Testing a 2-RDM bound against second-order perturbation theory: 6 electrons in 7 orbitals of the molecule BC=CO with its B–C2–C3–O dihedral at 80°

The molecule C₂H₅BO (SMILES BC=CO, with its heavy atoms numbered from the left), turned about its C2–C3 bond so that the dihedral B–C2–C3–O is 80° (from 0°). Bond lengths in Å: B–C2 1.53; B–H5 1.17; C2–H7 1.08. We keep 6 electrons in 7 localized RHF/6-31G orbitals, and freeze the other 24. Filled in the mean field: 1 = σ(C2–H7), 2 = σ(B–H5), 3 = π(B–C2). Empty: 4 = p(C3), 5 = π*(B–C2), 6 = σ*(C2–H7), 7 = σ*(B–H5).

H = Σ h_pq E_pq + ½ Σ (pq|rs)(E_pq E_rs − δ_qr E_ps), where E_pq = a_p†a_q + b_p†b_q, and a and b annihilate up and down electrons. Our bounds are for this finite model, defined by these rounded integrals, with h_pq = h_qp, (pq|rs) = (qp|rs) = (rs|pq) and all others zero. Repulsion integrals under 10 were replaced by their mean field. All energies are in millihartree.
h11 = −2541, h22 = −2097, h33 = −2049, h44 = −1435, h55 = −1687, h66 = −1657, h77 = −1287, h12 = −25, h13 = 13, h14 = 134, h16 = −184, h17 = 1, h23 = −3, h24 = 17, h26 = 13, h27 = −62, h34 = 117, h35 = 121, h45 = −48, h46 = −55, h47 = −17, h56 = 3, h57 = 5, h67 = −56
(11|11) = 650, (11|22) = 220, (11|33) = 406, (11|44) = 317, (11|55) = 294, (11|66) = 627, (11|77) = 227, (22|22) = 627, (22|33) = 251, (22|44) = 169, (22|55) = 381, (22|66) = 220, (22|77) = 592, (33|33) = 433, (33|44) = 328, (33|55) = 345, (33|66) = 405, (33|77) = 265, (44|44) = 538, (44|55) = 237, (44|66) = 304, (44|77) = 182, (55|55) = 440, (55|66) = 297, (55|77) = 396, (66|66) = 653, (66|77) = 228, (77|77) = 601
(13|13) = 29, (14|14) = 29, (15|15) = 10, (16|16) = 152, (25|25) = 30, (27|27) = 142, (34|34) = 21, (35|35) = 73, (36|36) = 18, (46|46) = 10, (57|57) = 26
(11|13) = −17, (11|14) = −73, (11|17) = −23, (11|27) = 22, (11|34) = −29, (11|35) = −92, (11|45) = 20, (11|46) = −13, (11|67) = −10, (22|14) = −10, (22|16) = 19, (22|17) = 11, (22|24) = −17, (22|26) = −13, (22|27) = −56, (22|34) = −15, (22|35) = 63, (33|14) = −20, (33|16) = 82, (33|27) = 37, (33|34) = −29, (33|35) = −68, (33|45) = 17, (33|46) = −20, (44|13) = 13, (44|14) = 43, (44|16) = 49, (44|24) = 14, (44|27) = 22, (44|34) = 39, (44|35) = −58, (44|46) = −10, (55|14) = −15, (55|16) = 54, (55|27) = 69, (55|34) = −24, (55|35) = 37, (55|46) = −13, (66|13) = −19, (66|14) = −71, (66|16) = −11, (66|17) = −21, (66|26) = 11, (66|27) = 23, (66|34) = −32, (66|35) = −92, (66|45) = 21, (66|46) = −12, (66|67) = −10, (77|14) = −10, (77|16) = 25, (77|17) = 12, (77|24) = −16, (77|26) = −11, (77|27) = −53, (77|34) = −16, (77|35) = 63
(13|15) = −16, (13|36) = 18, (13|56) = −12, (14|34) = 16, (15|36) = −11, (16|34) = −13, (16|35) = −30, (16|36) = −12, (16|46) = −31, (23|25) = 11, (25|57) = 25, (27|35) = 15, (35|45) = −10, (36|56) = −12, (37|57) = 10

To see why a bound on the energy E of the lowest singlet is loose, we weaken the correlation. Let F = Σ ε_p n_p, where ε is the diagonal of the Fock matrix, and replace H by F + λ(H − F). Does the bound get the energy right to second order in λ, and which conditions make it do so? The variational 2-RDM (two-electron reduced density matrix) lower bound, or bootstrap, is a semidefinite program. Its unknowns are the one- and two-body moments (expectation values), and it minimizes ⟨H⟩ under conditions that the true state meets. The moments that it finds, the minimizer, need not be those of any state. They can be taken real, and averaged over spin rotations. We start with the sum rules ⟨N⟩ = 6, ⟨E_pq N⟩ = 6⟨E_pq⟩ and ⟨S²⟩ = 0, and with ⟨O†O⟩ ≥ 0 for every O that removes two electrons (the P condition), adds two (Q) or moves one (G). At each step we try further conditions, shortlist them by their results, and from that list keep the cheapest that gains at least nine tenths as much as the best, as λ → 0 when we aim at weak coupling and otherwise at λ = 1.

For orbital 1, say, α1 = a1†a1, β1 = b1†b1, α1′ = 1 − α1, n1 = E11, m1 = 2 − n1, S1 is its spin, and z1, s1 and d1 project on zero, single and double occupation. A configuration lists the number of electrons in each orbital. The upper bound comes from a trial state, here the lowest singlet eigenvector, at −8251.856. Its main configurations, with their weights rounded down, are 2220000 96.9%, 2200200 0.92%, 0220020 0.69%, 2020002 0.67%, 2210100 0.15%, 1210110 0.14%. Numbers are computed in floating point unless they are called proved. Proved bounds are rounded outwards. Unproved energies and gains can be off by 1 in their last digit, as we round them so that they add up. Working uses the printed numbers, an expectation value given without working uses the unrounded moments, and a 0 may be a small number rounded.

The ε_p = h_pp + Σ_i [2(pp|ii) − (pi|pi)], summed over filled i, are −668, −528, −331, 143, 240, 677 and 739. The mean-field determinant has ⟨H⟩ = −8214.
Second-order perturbation theory lowers the energy by λ² times the sum over excitations of a squared matrix element divided by the rise in F. That is 152²/2690 ≈ 8.59 for 11→66, 142²/2534 ≈ 7.96 for 22→77, 73²/1142 ≈ 4.67 for 33→55, 4(11² − (−11)·(−30) + 30²)/1916 ≈ 1.44 for 13→56, 30²/1536 ≈ 0.59 for 22→55, 29²/1622 ≈ 0.52 for 11→44, 4·15²/1838 ≈ 0.49 for 23→57, 21²/948 ≈ 0.47 for 33→44 and 1.11 for the rest, which add up to 25.84.

At λ = 1, ½ and ¼, the lowest singlet's energy less the determinant's, divided by λ², is −37.856, −30.479 and −27.924. The gaps that P, Q and G leave, divided by λ², are 3.738, 1.848 and 1.444. Their limit as λ → 0 comes from another semidefinite program, for the first- and second-order changes in the moments, and is 1.252. It isn't zero, so P, Q and G get even the second-order energy wrong.

Step 1. We aim at weak coupling, and look at λ = ¼, with the lowest eigenvector there as the trial state. We show a few of the moments, rounded, in units of 10⁻⁶. We mostly pick ones that differ a lot from the trial state's, or that a test below depends on.
moment | meaning | trial state | minimizer
d5 | π*(B–C2) doubly occupied | 327 | 379
m1m2 | holes in σ(C2–H7) times holes in σ(B–H5) | 0 | 255
m2m3 | holes in σ(B–H5) times holes in π(B–C2) | 18 | 587
m2n4 | holes in σ(B–H5) times electrons in p(C3) | 0 | 366
S1·S5 | spin correlation of σ(C2–H7) and π*(B–C2) | 13 | 20
E53² | a pair from π(B–C2) to π*(B–C2) | −34572 | −36242
E61² | a pair from σ(C2–H7) to σ*(C2–H7) | −30747 | −31669
Against the trial state, the minimizer changes the terms of H that move no electrons by +0.090. Among the others, it saves most on moving a pair from σ(C2–H7) to σ*(C2–H7) (−0.035), then a pair from π(B–C2) to π*(B–C2) (−0.030), then a pair from σ(B–H5) to π*(B–C2) (−0.029).
With K = n4 + n5 + n6 + n7 electrons excited, ⟨K(K − 1)⟩/⟨K⟩ would be 1 for double excitations alone. It is 1.00 in the trial state and 1.94 in the minimizer, whose excitations come in larger bunches.

To leading order, a double excitation's probability is the square of its amplitude, the moment that moves two electrons from given filled to given empty spin orbitals. So the sum of those squares, divided by half the number of excited electrons, should be at most 1 to that order. It is 0.998 in the trial state and 1.064 in the minimizer, which gets more amplitude than it pays for in excited electrons.

To find the numbered tests, we scan thousands of simple inequalities at the minimizer, and pick a few that it breaks, favouring short ones with a large estimated gain.

(1) The spin of σ(C2–H7) can couple to π*(B–C2) only while that holds one electron, and S1·S5 is −¾ in a singlet and ¼ in a triplet. So S1·S5 ≤ ¼ s5.
⟨¼ s5 − S1·S5⟩ = ¼(17) − 20 = −15.75, which is impossible. The trial state gives 5.6.

(2) W = S3·S5 − S1·S5 vanishes unless π*(B–C2) has an unpaired electron. If only orbital 3 has one too, W ≥ −¾, and if only 1 has, W ≥ −¼. If both have, W is 0 in the quartet and ±½√3 in the doublets. So, rounding down, W ≥ −⅞ s5.
⟨⅞ s5 + S3·S5 − S1·S5⟩ = ⅞(17) + (−25) − 20 ≈ −30, which is impossible. The trial state gives 5.1. Mixing in 30/35.1 ≈ 85% of the trial state would repair it, so alone it can close at most that much of the gap.

Erdahl's T1 condition is ⟨O†O + OO†⟩ ≥ 0 for any sum O of products of three annihilators. The three-body terms cancel. T2 is like T1, but for products of a creator followed by two annihilators. T2′ extends T2 by letting each of its two squares add its own single annihilators, on any of the same orbitals, to O. Braces limit O to some orbitals. Three sets in braces give the orbitals for each of O's three factors. Doublet or quartet limits O to that spin. We can ask that a few orbitals have a positive reduced density matrix, with only the electron numbers and spins that the other orbitals can complete. Its higher moments are new unknowns, shared with any other condition on those orbitals.
A condition's cost is its number of Lagrange multipliers: one for an equation or inequality, and r(r + 1)/2 for each spin block with r rows, which makes 3724 for P, Q and G.
Several candidates are chosen in advance, with each factor on all the filled or all the empty orbitals. They include two blocks of T2′ that we already expect, together, to get the second order right. To search for good orbitals for another condition, we estimate the gains of many choices at the λ that we look at, solve with up to three of the most promising, and list the best at that λ. Other candidates may just take the orbitals of a numbered test. In all we solve with 16 conditions, and list 13.
condition | cost | gap/λ² at 1 | at ½ | at ¼ | as λ → 0
(2) alone | 1 | 3.724 | 1.781 | 1.366 | 1.169
(1) for every choice of orbitals | 42 | 3.718 | 1.784 | 1.370 | 1.171
T1 on {1,6}{1,3,4,6}{3,4,5,6} | 510 | 2.275 | 0.962 | 0.834 | 0.843
T1 on {1,2,3}{1,2,3}{4,5,6,7} | 744 | 3.064 | 1.395 | 1.138 | 1.052
T2′ on {2,3,5,6}†{1,5}{5,6} | 819 | 2.860 | 1.173 | 0.941 | 0.891
T2 on {1,2,3}†{4,5,6,7}{4,5,6,7} | 1347 | 3.738 | 1.848 | 1.444 | 1.252
T2′ on {4,5,6,7}†{1,2,3}{1,2,3} | 1353 | 3.259 | 1.148 | 0.647 | 0.366
density matrices of {1,3,4,6} and {1,3,5,6} | 1804 | 1.179 | 0.306 | 0.198 | 0.159
T2′ on {1,2,3}†{4,5,6,7}{4,5,6,7} | 2124 | 3.374 | 1.138 | 0.594 | 0.273
T2 on {1,3,5,6} | 2380 | 2.315 | 0.824 | 0.596 | 0.504
T2′ on {1,2,3}†{4,5,6,7}{4,5,6,7} plus T2′ on {4,5,6,7}†{1,2,3}{1,2,3} | 3477 | 2.926 | 0.870 | 0.357 | 0.000
T2 on {4,5,6,7}†{1,2,3}{4,5,6,7} | 5832 | 2.368 | 0.778 | 0.541 | 0.436
doublet T1 | 6328 | 0.770 | 0.321 | 0.268 | 0.266
The cheapest that gets the second order right, to these digits, is T2′ on {1,2,3}†{4,5,6,7}{4,5,6,7} plus T2′ on {4,5,6,7}†{1,2,3}{1,2,3}. We keep T2′ on {1,2,3}†{4,5,6,7}{4,5,6,7} plus T2′ on {4,5,6,7}†{1,2,3}{1,2,3}.

Step 2. We aim at full strength, and look at λ = 1. The unit is now 10⁻⁴.
moment | meaning | trial state | minimizer
m2m3 | holes in σ(B–H5) times holes in π(B–C2) | 8 | 259
m2n5 | holes in σ(B–H5) times electrons in π*(B–C2) | 29 | 195
m2n7 | holes in σ(B–H5) times electrons in σ*(B–H5) | 282 | 292
E52² | a pair from σ(B–H5) to π*(B–C2) | −463 | −770
E53² | a pair from π(B–C2) to π*(B–C2) | −1922 | −2221
Against the trial state, the minimizer changes the terms of H that move no electrons by +4.38. Among the others, it saves most on moving a pair from π(B–C2) to π*(B–C2) (−2.18), then a pair from σ(B–H5) to π*(B–C2) (−0.92).
⟨K(K − 1)⟩/⟨K⟩ is 2.07, against 1.00 in the trial state.

(3) This tests the spins and occupations of σ(B–H5), π(B–C2) and σ*(B–H5) with the T2 operators u = b3†a2b7 and v = b3†b2a7, writing (u,v) for ⟨u†v + vu†⟩.
(u,u) = ⟨α2β3′β7 + α2′β3β7′⟩ = ⟨½ m2 − ¼ m2m3 − ¼ m2n7 + ¼ m3n7 + ⅓ S2·S3 − ⅓ S2·S7 − ⅓ S3·S7⟩ = ½(182) − ¼(259) − ¼(292) + ¼(81) + ⅓(−5) − ⅓(−2) − ⅓(0) = −27.5, which is already impossible
(v,v) = ⟨β2β3′α7 + β2′β3α7′⟩ = ⟨½ m2 − ¼ m2m3 − ¼ m2n7 + ¼ m3n7 − ⅓ S2·S3 − ⅓ S2·S7 + ⅓ S3·S7⟩ = ½(182) − ¼(259) − ¼(292) + ¼(81) − ⅓(−5) − ⅓(−2) + ⅓(0) ≈ −24.2, which is already impossible
(u,v) = ⟨−a2†b7†b2a7⟩ = ⟨⅔ S2·S7⟩ = ⅔(−2) ≈ −1.3
For O = u + v, (O,O) = −27.5 + (−24.2) + 2(−1.3) ≈ −54, which is impossible. The trial state gives 11.4.

(4) An odd number of electrons in σ(B–H5), π*(B–C2) and σ*(B–H5) leaves a net spin. With Y = m2 − n5 − n7 + 1 and T = S2 − S5 + S7, Y + 2Tz is odd, so its square is at least 1, and averaging over rotations gives 3Y² + 4T² ≥ 3.
⟨Y²⟩ = ⟨1 + 3 m2 − n5 − n7 + 2 z2 + 2 d5 + 2 d7 − 2 m2n5 − 2 m2n7 + 2 n5n7⟩ = 10000 + 3(182) − 323 − 148 + 2(86) + 2(145) + 2(71) − 2(195) − 2(292) + 2(18) = 9741
⟨T²⟩ = ⟨¾ s2 + ¾ s5 + ¾ s7 − 2 S2·S5 + 2 S2·S7 − 2 S5·S7⟩ = ¾(9) + ¾(32) + ¾(6) − 2(6) + 2(−2) − 2(0) = 19.25
⟨3Y² + 4T² − 3⟩ = 3(9741) + 4(19.25) − 30000 = −700, which is impossible. The trial state gives 5.1.

We solve with 9 conditions, and list 7.
condition | cost | gap/λ² at 1 | at ½ | at ¼ | as λ → 0
density matrix of {2,3,7} | 105 | 1.907 | 0.465 | 0.185 | 0.000
density matrix of {2,5,7} | 105 | 2.045 | 0.514 | 0.208 | 0.000
density matrix of {2,3,5,7} | 902 | 1.175 | 0.341 | 0.137 | 0.000
T1 on {1,2,3}{4,5,6,7}{4,5,6,7} | 1347 | 1.808 | 0.415 | 0.167 | 0.000
density matrices of {2,3,4,7} and {2,3,5,7} | 1804 | 1.154 | 0.338 | 0.136 | 0.000
T2 on {1,2,3}†{1,2,3}{4,5,6,7} | 3294 | 2.077 | 0.495 | 0.196 | 0.000
quartet T2 on {2,3,4,5,6}†{1,3,4,5,6,7}{2,3,4,5,6,7} | 5565 | 0.948 | 0.234 | 0.092 | 0.000
We keep quartet T2 on {2,3,4,5,6}†{1,3,4,5,6,7}{2,3,4,5,6,7}.

Step 3. We aim at full strength, and look at λ = 1. The unit is now 10⁻⁵.
moment | meaning | trial state | minimizer
z1 | σ(C2–H7) empty | 758 | 804
m1m2 | holes in σ(C2–H7) times holes in σ(B–H5) | 28 | 1141
m2n5 | holes in σ(B–H5) times electrons in π*(B–C2) | 294 | 800
m2n6 | holes in σ(B–H5) times electrons in σ*(C2–H7) | 32 | 1004
E52² | a pair from σ(B–H5) to π*(B–C2) | −4634 | −6624
Against the trial state, the minimizer changes the terms of H that move no electrons by +2.03. Among the others, it saves most on moving a pair from σ(B–H5) to π*(B–C2) (−0.60), then two electrons from σ(C2–H7) and π(B–C2) to π*(B–C2) and σ*(C2–H7) (−0.28), then a pair from σ(C2–H7) to p(C3) (−0.27).
⟨K(K − 1)⟩/⟨K⟩ is 1.49, against 1.00 in the trial state.

(5) This tests a diagonal element of T1 on σ(B–H5), π*(B–C2) and σ*(B–H5), with u = a2a5a7.
(u,u) = ⟨α2α5α7 + α2′α5′α7′⟩ = ⟨½ m2 − ¼ m2n5 − ¼ m2n7 + ¼ n5n7 + ⅓ S2·S5 + ⅓ S2·S7 + ⅓ S5·S7⟩ = ½(1710) − ¼(800) − ¼(2956) + ¼(159) + ⅓(−2) + ⅓(−19) + ⅓(−32) ≈ −62, which is impossible. The trial state gives 1.9.

(6) This tests the amplitude for moving two electrons from σ(C2–H7) and p(C3) to π(B–C2) and σ*(C2–H7) with the T2 operators u = b1†a1a3, v = b5†a3a5 and w = b6†a1a4.
(u,u) = ⟨α1β1′α3 + α1′β1α3′⟩ = ⟨½ m1 − z1 + ⅔ S1·S3⟩ = ½(1851) − 804 + ⅔(−169) ≈ 8.8
(v,v) = ⟨α3α5β5′ + α3′α5′β5⟩ = ⟨½ n5 − d5 + ⅔ S3·S5⟩ = ½(2474) − 1063 + ⅔(−201) = 40
(w,w) = ⟨α1α4β6′ + α1′α4′β6⟩ = ⟨½ n4 − ¼ m1n4 + ¼ m1n6 − ¼ n4n6 + ⅓ S1·S4 + ⅓ S1·S6 + ⅓ S4·S6⟩ = ½(762) − ¼(599) + ¼(3192) − ¼(191) + ⅓(5) + ⅓(−83) + ⅓(−18) = 949.5
(u,v) = ⟨a1†b5†b1a5⟩ = ⟨−⅔ S1·S5⟩ = −⅔(63) = −42
(u,w) = ⟨−a3†b6†b1a4⟩ = ⟨−⅙ E31E64 − ⅓ E61E34⟩ = −⅙(187) − ⅓(−450) ≈ 119
(v,w) = 0
For O = 7u + 4v − w, (O,O) = 49(8.8) + 16(40) + 949.5 + 56(−42) − 14(119) − 8(0) ≈ −1997, which is impossible. The trial state gives 311.

condition | cost | gap/λ² at 1 | at ½ | at ¼ | as λ → 0
(6) with any coefficients | 6 | 0.928 | 0.228 | 0.092 | 0.000
density matrix of {2,5,7} | 105 | 0.760 | 0.176 | 0.068 | 0.000
T1 on {1,2,3}{1,2,3}{4,5,6,7} | 744 | 0.921 | 0.226 | 0.090 | 0.000
density matrices of {1,3,4,6} and {2,3,5,7} | 1804 | 0.334 | 0.049 | 0.010 | 0.000
T2 on {1,2,3}†{1,2,3}{4,5,6,7} | 3294 | 0.934 | 0.225 | 0.089 | 0.000
T2 on {4,5,6,7}†{1,2,3}{4,5,6,7} | 5832 | 0.913 | 0.214 | 0.082 | 0.000
all of T1 | 6958 | 0.326 | 0.069 | 0.027 | 0.000
T2 on {2,3,5,7}†{2,3,5,7}{1,3,4,5,7} | 9346 | 0.798 | 0.200 | 0.080 | 0.000
We keep the density matrices of {1,3,4,6} and {2,3,5,7}.

Step 4. We aim at full strength, and look at λ = 1. The unit is now 10⁻⁴.
moment | meaning | trial state | minimizer
m1m2 | holes in σ(C2–H7) times holes in σ(B–H5) | 3 | 81
m2n6 | holes in σ(B–H5) times electrons in σ*(C2–H7) | 3 | 80
n6n7 | electrons in σ*(C2–H7) times electrons in σ*(B–H5) | 3 | 75
E71n6 | an electron from σ(C2–H7) to σ*(B–H5), times electrons in σ*(C2–H7) | 0 | 13
E61E53 | electrons from σ(C2–H7) to σ*(C2–H7) and from π(B–C2) to π*(B–C2) | 590 | 619
Against the trial state, the minimizer changes the terms of H that move no electrons by +0.96. Among the others, it saves most on moving two electrons from σ(C2–H7) and π(B–C2) to π*(B–C2) and σ*(C2–H7) (−0.19), then an electron from σ(C2–H7) to σ*(B–H5) (−0.12), then a pair from σ(C2–H7) to σ*(C2–H7) (−0.11).
⟨K(K − 1)⟩/⟨K⟩ is 1.29, against 1.00 in the trial state.

(7) This tests the amplitude for moving an electron from σ(C2–H7) to σ*(B–H5) with the T2 operators u = b1†a1a6, v = b7†a1a6 and w = b7†a6a7.
(u,u) = ⟨α1β1′α6 + α1′β1α6′⟩ = ⟨½ m1 − z1 + ⅔ S1·S6⟩ = ½(181) − 78 + ⅔(−8) ≈ 7.2
(v,v) = ⟨α1α6β7′ + α1′α6′β7⟩ = ⟨½ n6 − ¼ m1n6 + ¼ m1n7 − ¼ n6n7 + ⅓ S1·S6 + ⅓ S1·S7 + ⅓ S6·S7⟩ = ½(172) − ¼(313) + ¼(74) − ¼(75) + ⅓(−8) + ⅓(0) + ⅓(0) ≈ 4.8
(w,w) = ⟨α6α7β7′ + α6′α7′β7⟩ = ⟨½ n7 − d7 + ⅔ S6·S7⟩ = ½(146) − 70 + ⅔(0) = 3
(u,v) = ⟨b7†b1α1′ − b7†b1α6⟩ = ⟨½ E71m1 − ⅓ E71n6 − ⅙ E61E76⟩ = ½(−9) − ⅓(13) − ⅙(−6) ≈ −7.8
(u,w) = ⟨a1†b7†b1a7⟩ = ⟨−⅔ S1·S7⟩ = −⅔(0) = 0
(v,w) = ⟨−a7†a1α6 + a7†a1β7⟩ = ⟨½ E71n7 − ⅙ E71n6 + ⅙ E61E76⟩ = ½(−4) − ⅙(13) + ⅙(−6) ≈ −5.2
For O = u + v + w, (O,O) = 7.2 + 4.8 + 3 + 2(−7.8) + 2(0) + 2(−5.2) = −11, which is impossible. The trial state gives 13.7.

condition | cost | gap/λ² at 1 | at ½ | at ¼ | as λ → 0
(7) with any coefficients | 6 | 0.322 | 0.048 | 0.010 | 0.000
T1 on {1,2,3}{4,5,6,7}{4,5,6,7} | 1347 | 0.334 | 0.049 | 0.010 | 0.000
T2 on {4,5,6,7}†{1,2,3}{4,5,6,7} | 5832 | 0.333 | 0.049 | 0.010 | 0.000
all of T1 | 6958 | 0.216 | 0.037 | 0.008 | 0.000
T2 on {1,3,5,6,7} | 9150 | 0.288 | 0.042 | 0.009 | 0.000
T2 on {1,3,5,6,7}†{1,5,7}{1,2,3,4,5,6} | 15730 | 0.277 | 0.042 | 0.009 | 0.000
We keep all of T1.

At λ = 1 the gap is now 0.216, and the error in the second-order energy has gone from 1.252 to 0.000. Leaving out each addition in turn would lose 0.028, 0.035, 0.110 and 0.118 at λ = 1. For comparison, P, Q and G would leave 0.653 with all of T1 at a cost of 6958, or 0.025 with all of T2′ at a cost of 74781.

For the conditions that we kept, the Lagrange multipliers write H as a constant plus terms with nonnegative expectation values (a sum-of-squares certificate, too long to print). Rounding them and the trial state, checking in exact arithmetic and rounding the result outwards proves −8252.073 ≤ E ≤ −8251.855.
Evaluating the certificate in the trial state shows where the remaining gap is, rounded so as to add up: 0.015 in P, 0.004 in Q, 0.090 in G, 0.014 in T2′ on {1,2,3}†{4,5,6,7}{4,5,6,7} plus T2′ on {4,5,6,7}†{1,2,3}{1,2,3}, 0.019 in quartet T2 on {2,3,4,5,6}†{1,3,4,5,6,7}{2,3,4,5,6,7}, 0.034 in the density matrices of {1,3,4,6} and {2,3,5,7} and 0.040 in all of T1.